Three-spin clusters in a Heisenberg magnet on an open chain of five sites

Site i has spin sᵢ and spin vector Sᵢ (ħ = 1). Enclose the lowest eigenvalue E₀ of
  (a) H = S₁·S₂ + S₂·S₃ + S₃·S₄ + S₄·S₅, with all spins 1/2
  (b) H = 3S₁·S₂ + 3S₂·S₃ + 2S₃·S₄ + 3S₄·S₅, with all spins 1/2
  (c) H = −S₁·S₂ + 4S₂·S₃ + 2S₃·S₄ − S₄·S₅, with all spins 1/2
  (d) H = 2S₁·S₂ + S₂·S₃ + S₃·S₄ + 2S₄·S₅, with all spins 1/2

Bounds are rounded outwards (lower ones down, upper ones up). Percentages come from the rounded numbers as printed.

(a) Giving each term its own lowest eigenvalue, E₀ ≥ −3. On the doublets of three spins ½, the swaps 2Sᵢ·Sⱼ + ½ act as reflections in mirrors 60° apart. So a cluster with couplings u, v, w has the levels −(u + v + w)/4 ± R/2, with R² = u² + v² + w² − uv − uw − vw, and a quartet at (u + v + w)/4. Split H into these parts:
  S₁·S₂ + S₂·S₃ has R² = 1 + 1 − 1 = 1, minimum −1
  S₃·S₄ + S₄·S₅ has R² = 1, minimum −1
So E₀ ≥ −2.

For an upper bound, take a + b − c, where a = (1,2)(3,4), b = (2,3)(4,5), c = (1,2)(4,5) are products of singlets (↑↓ − ↓↑)/√2, with the free spin up. Between two of them, Sᵢ·Sⱼ is −3/4 or 3/4 times the overlap if their bonds link i to j in an odd or even number of steps, and otherwise 0. So
  ⟨a|H|a⟩ = (3/4)(−1 − 1) = −3/2
  ⟨a|b⟩ = 1/4, ⟨a|H|b⟩ = (3/16)(−1 − 1 − 1 − 1) = −3/4
  ⟨a|c⟩ = −1/2, ⟨a|H|c⟩ = (−3/8)(−1 − 1 − 1) = 9/8
  ⟨b|H|b⟩ = (3/4)(−1 − 1) = −3/2
  ⟨b|c⟩ = −1/2, ⟨b|H|c⟩ = (−3/8)(−1 − 1 − 1) = 9/8
  ⟨c|H|c⟩ = (3/4)(−1 − 1) = −3/2
and ⟨H⟩ = [−3/2 + 2·(−3/4) − 2·(9/8) − 3/2 − 2·(9/8) − 3/2]/[1 + 2·(1/4) − 2·(−1/2) + 1 − 2·(−1/2) + 1] = −21/11 ≤ −1.9090.

Hence −2 ≤ E₀ ≤ −1.9090, a gap of 4.8% of the trial energy's depth below the spectrum's mean (at 0). Numerically (uncertified) E₀ ≈ −1.9279, so the lower bound has 79% of the slack.

(b) Term by term, E₀ ≥ −33/4. Split H into these parts:
  3S₁·S₂ + 3S₂·S₃ has R² = 9 + 9 − 9 = 9, minimum −3
  2S₃·S₄ + 3S₄·S₅ has R² = 4 + 9 − 6 = 7, minimum −5/4 − √7/2
So E₀ ≥ −17/4 − √7/2 ≥ −5.5729.

For an upper bound, take a + 2b − 2c, where a = (1,2)(3,4), b = (2,3)(4,5), c = (1,2)(4,5). So
  ⟨a|H|a⟩ = (3/4)(−3 − 2) = −15/4
  ⟨a|b⟩ = 1/4, ⟨a|H|b⟩ = (3/16)(−3 − 3 − 2 − 3) = −33/16
  ⟨a|c⟩ = −1/2, ⟨a|H|c⟩ = (−3/8)(−3 − 2 − 3) = 3
  ⟨b|H|b⟩ = (3/4)(−3 − 3) = −9/2
  ⟨b|c⟩ = −1/2, ⟨b|H|c⟩ = (−3/8)(−3 − 3 − 3) = 27/8
  ⟨c|H|c⟩ = (3/4)(−3 − 3) = −9/2
and ⟨H⟩ = [−15/4 + 4·(−33/16) − 4·3 + 4·(−9/2) − 8·(27/8) + 4·(−9/2)]/[1 + 4·(1/4) − 4·(−1/2) + 4 − 8·(−1/2) + 4] = −87/16 = −5.4375.

Hence −5.5729 ≤ E₀ ≤ −5.4375, a gap of 2.5% of the trial energy's depth below the spectrum's mean (at 0). Numerically E₀ ≈ −5.4704, so the lower bound has 76% of the slack.

(c) Term by term, E₀ ≥ −5. Split H into these parts:
  −S₄·S₅ ≥ −1/4
  −S₁·S₂ + (2/3)S₂·S₃ has R² = 1 + 4/9 + 2/3 = 19/9, minimum 1/12 − √19/6
  (10/3)S₂·S₃ + 2S₃·S₄ has R² = 100/9 + 4 − 20/3 = 76/9, minimum −4/3 − √19/3
The shared terms add up: 2/3 + 10/3 = 4 for S₂·S₃. So E₀ ≥ −3/2 − √19/2 ≥ −3.6795.

For an upper bound, take 2a + 2b − c, where a = (1,4)(2,3), b = (1,5)(2,3), c = (1,5)(3,4). So
  ⟨a|H|a⟩ = (3/4)(−4) = −3
  ⟨a|b⟩ = 1/2, ⟨a|H|b⟩ = (3/8)(−4 − 1) = −15/8
  ⟨a|c⟩ = −1/4, ⟨a|H|c⟩ = (−3/16)(1 − 4 − 2 − 1) = 9/8
  ⟨b|H|b⟩ = (3/4)(−4) = −3
  ⟨b|c⟩ = −1/2, ⟨b|H|c⟩ = (−3/8)(−4 − 2) = 9/4
  ⟨c|H|c⟩ = (3/4)(−2) = −3/2
and ⟨H⟩ = [4·(−3) + 8·(−15/8) − 4·(9/8) + 4·(−3) − 4·(9/4) − 3/2]/[4 + 8·(1/2) − 4·(−1/4) + 4 − 4·(−1/2) + 1] = −27/8 = −3.375.

Hence −3.6795 ≤ E₀ ≤ −3.375, a gap of 9.0% of the trial energy's depth below the spectrum's mean (at 0). Numerically E₀ ≈ −3.5719, so the upper bound has 65% of the slack.

(d) Term by term, E₀ ≥ −9/2. Split H into these parts:
  2S₁·S₂ + S₂·S₃ has R² = 4 + 1 − 2 = 3, minimum −3/4 − √3/2
  S₃·S₄ + 2S₄·S₅ has R² = 1 + 4 − 2 = 3, minimum −3/4 − √3/2
So E₀ ≥ −3/2 − √3 ≥ −3.2321.

For an upper bound, take −a + 2b − c, where a = (1,2)(3,4), b = (1,2)(4,5), c = (2,3)(4,5). So
  ⟨a|H|a⟩ = (3/4)(−2 − 1) = −9/4
  ⟨a|b⟩ = −1/2, ⟨a|H|b⟩ = (−3/8)(−2 − 1 − 2) = 15/8
  ⟨a|c⟩ = 1/4, ⟨a|H|c⟩ = (3/16)(−2 − 1 − 1 − 2) = −9/8
  ⟨b|H|b⟩ = (3/4)(−2 − 2) = −3
  ⟨b|c⟩ = −1/2, ⟨b|H|c⟩ = (−3/8)(−2 − 1 − 2) = 15/8
  ⟨c|H|c⟩ = (3/4)(−1 − 2) = −9/4
and ⟨H⟩ = [−9/4 − 4·(15/8) + 2·(−9/8) + 4·(−3) − 4·(15/8) − 9/4]/[1 − 4·(−1/2) + 2·(1/4) + 4 − 4·(−1/2) + 1] = −45/14 ≤ −3.2142.

Hence −3.2321 ≤ E₀ ≤ −3.2142, a gap of 0.56% of the trial energy's depth below the spectrum's mean (at 0). Numerically E₀ ≈ −3.2216, so the lower bound has 59% of the slack.